Uncertainty principles compared for a three-term power-law potential in three dimensions

(a) A particle in three dimensions has H = −∇² + V with V = 4r³ + r²/2 − 16/r (ħ²/2m = 1). E₀ is its lowest energy with angular momentum ℓ = 1. Find which inequalities for the kinetic energy T bound E₀, and how well.
(b) As in (a), with V = 9r³ + r²/2 − 16/r.

Bounds are rounded outwards (lower ones down, upper ones up). Gaps and percentages come from the rounded numbers as printed.

(a) Writing ψ = rYf(r), with Y a spherical harmonic, makes f a radial function in 5 dimensions, with ∇²f = f″ + 4f′/r and weight r⁴.

The radial field r^q has divergence (q + 4)r^(q − 1), so Cauchy–Schwarz gives 4T⟨r^(2q)⟩ ≥ (q + 4)²⟨r^(q − 1)⟩². The power means ⟨r^k⟩^(1/k) grow with k.

Hardy, q = −1. T ≥ (9/4)⟨1/r²⟩, so H ≥ U = 4r³ + r²/2 − 16/r + 9/(4r²), and
  r²(U + 57/2) = 4r⁵ + r⁴/2 + 57r²/2 − 16r + 9/4 = (256/9)(r − 9/32)² + 4r⁵ + r⁴/2 + r²/18 ≥ 0
gives E₀ ≥ −57/2 = −28.5.

Coulomb, q = 0. With s = 1/⟨1/r⟩, T ≥ 4/s², while ⟨r³⟩ ≥ s³, ⟨r²⟩ ≥ s² and ⟨1/r⟩ = 1/s. So ⟨H⟩ ≥ F = 4s³ + s²/2 − 16/s + 4/s², and
  s²(F + 31/2) = 4s⁵ + s⁴/2 + 31s²/2 − 16s + 4 = (s − 1/2)²(4s³ + 9s²/2 + 7s/2 + 79/8) + 8(s − 7/16)² ≥ 0
gives E₀ ≥ −31/2 = −15.5.

Heisenberg, q = 1. With s = √⟨r²⟩, T ≥ 25/(4s²). But ⟨1/r⟩ ≥ 1/s points the wrong way for −16/r, so the minimum of 4s³ + s²/2 − 16/s + 25/(4s²), about −8.530, is not shown to be a bound. Numerically it lies above E₀.

Sharing T. A share α holds off the attraction, as αT − 16⟨1/r⟩ ≥ −16/α by q = 0, and the rest uses q = 1, with s = √⟨r²⟩ and T ≥ 25/(4s²). The best share is near 0.93. For α = 11/12 the rest is at least F = 4s³ + s²/2 + 25/(48s²), and
  s²(F − 49/20) = 4s⁵ + s⁴/2 − 49s²/20 + 25/48 = s(s − 7/12)²(4s² + 31s/6 + 14/3) + (5341/4320)(s − 70/109)² + 515/47088 ≥ 0
gives E₀ ≥ −192/11 + 49/20 = −3301/220 > −15.005.

Upper bound. The mean energy of any trial state is at least E₀. The state f = e^(−ar) has ⟨rⁿ⁺¹⟩/⟨rⁿ⟩ = (n + 5)/(2a), and kinetic energy a². So ⟨H⟩ = a² + 105/a³ + 15/(4a²) − 8a, which has a minimum near a = 4.45, and a = 9/2 gives E₀ ≤ 81/4 + 280/243 + 5/27 − 36 = −14009/972 < −14.412.

A more flexible state does better. Take f = (1 − r/2)φ with φ = e^(−15r/4), so that f′/φ = 15r/8 − 17/4. Averaging over the normalized φ², ⟨rⁿ⁺¹⟩/⟨rⁿ⟩ = 2(n + 5)/15, so ⟨1/r⟩ = 15/8, ⟨r⟩ = 2/3, ⟨r²⟩ = 8/15, ⟨r³⟩ = 112/225, ⟨r⁴⟩ = 1792/3375 and ⟨r⁵⟩ = 3584/5625. Then
  norm = ⟨r²/4 − r + 1⟩ = 2/15 − 2/3 + 1 = 7/15
  kinetic = ⟨225r²/64 − 255r/16 + 289/16⟩ = 15/8 − 85/8 + 289/16 = 149/16
  potential = ⟨r⁵ − 31r⁴/8 + 7r³/2 + r²/2 − 4r + 16 − 16/r⟩ = 3584/5625 − 6944/3375 + 392/225 + 4/15 − 8/3 + 16 − 30 = −271318/16875
and E₀ ≤ (149/16 − 271318/16875)/(7/15) < −14.497.

So −15.005 ≤ E₀ ≤ −14.497, a gap of 2.6% of the kinetic energy (19.3). Numerically (uncertified) E₀ ≈ −14.5255. On the same scale the lower bounds −28.500, −15.500 and −15.005 miss it by 72%, 5.0% and 2.5%, and the upper bounds −14.412 and −14.497 by 0.59% and 0.15%.

(b) Hardy, q = −1. T ≥ (9/4)⟨1/r²⟩, so H ≥ U = 9r³ + r²/2 − 16/r + 9/(4r²), and
  r²(U + 57/2) = 9r⁵ + r⁴/2 + 57r²/2 − 16r + 9/4 = (256/9)(r − 9/32)² + 9r⁵ + r⁴/2 + r²/18 ≥ 0
gives E₀ ≥ −57/2 = −28.5.

Coulomb, q = 0. With s = 1/⟨1/r⟩, T ≥ 4/s², while ⟨r³⟩ ≥ s³, ⟨r²⟩ ≥ s² and ⟨1/r⟩ = 1/s. So ⟨H⟩ ≥ F = 9s³ + s²/2 − 16/s + 4/s², and
  s²(F + 15) = 9s⁵ + s⁴/2 + 15s² − 16s + 4 = s(s − 1/2)²(9s² + 19s/2 + 29/4) + (159/8)(s − 95/212)² + 61/6784 ≥ 0
gives E₀ ≥ −15.

Heisenberg, q = 1. With s = √⟨r²⟩, T ≥ 25/(4s²). But ⟨1/r⟩ ≥ 1/s points the wrong way for −16/r, so the minimum of 9s³ + s²/2 − 16/s + 25/(4s²), about −7.210, is not shown to be a bound. Numerically it lies above E₀.

Sharing T. A share α holds off the attraction, as αT − 16⟨1/r⟩ ≥ −16/α by q = 0, and the rest uses q = 1, with s = √⟨r²⟩ and T ≥ 25/(4s²). The best share is near 0.88. For α = 7/8 the rest is at least F = 9s³ + s²/2 + 25/(32s²), and
  s²(F − 25/6) = 9s⁵ + s⁴/2 − 25s²/6 + 25/32 = s(s − 11/20)²(9s² + 52s/5 + 3487/400) + (27319/12000)(s − 7/12)² + 27317s/1440000 + 11369/1728000 ≥ 0
gives E₀ ≥ −128/7 + 25/6 = −593/42 > −14.12.

Upper bound. The state f = e^(−ar) has ⟨rⁿ⁺¹⟩/⟨rⁿ⟩ = (n + 5)/(2a), and kinetic energy a². So ⟨H⟩ = a² + 945/(4a³) + 15/(4a²) − 8a, which has a minimum near a = 4.74, and a = 5 gives E₀ ≤ 25 + 189/100 + 3/20 − 40 = −324/25 = −12.96.

A more flexible state does better. Take f = (1 + 3r)φ with φ = e^(−6r), so that f′/φ = −18r − 3. Averaging over the normalized φ², ⟨rⁿ⁺¹⟩/⟨rⁿ⟩ = (n + 5)/12, so ⟨1/r⟩ = 3, ⟨r⟩ = 5/12, ⟨r²⟩ = 5/24, ⟨r³⟩ = 35/288, ⟨r⁴⟩ = 35/432 and ⟨r⁵⟩ = 35/576. Then
  norm = ⟨9r² + 6r + 1⟩ = 15/8 + 5/2 + 1 = 43/8
  kinetic = ⟨324r² + 108r + 9⟩ = 135/2 + 45 + 9 = 243/2
  potential = ⟨81r⁵ + 117r⁴/2 + 12r³ + r²/2 − 144r − 96 − 16/r⟩ = 315/64 + 455/96 + 35/24 + 5/48 − 60 − 96 − 48 = −37013/192
and E₀ ≤ (243/2 − 37013/192)/(43/8) = −13685/1032 < −13.26.

So −14.12 ≤ E₀ ≤ −13.26, a gap of 4.0% of the kinetic energy (21.6). Numerically (uncertified) E₀ ≈ −13.335. On the same scale the lower bounds −28.50, −15.00 and −14.12 miss it by 70%, 7.7% and 3.6%, and the upper bounds −12.96 and −13.26 by 1.7% and 0.35%.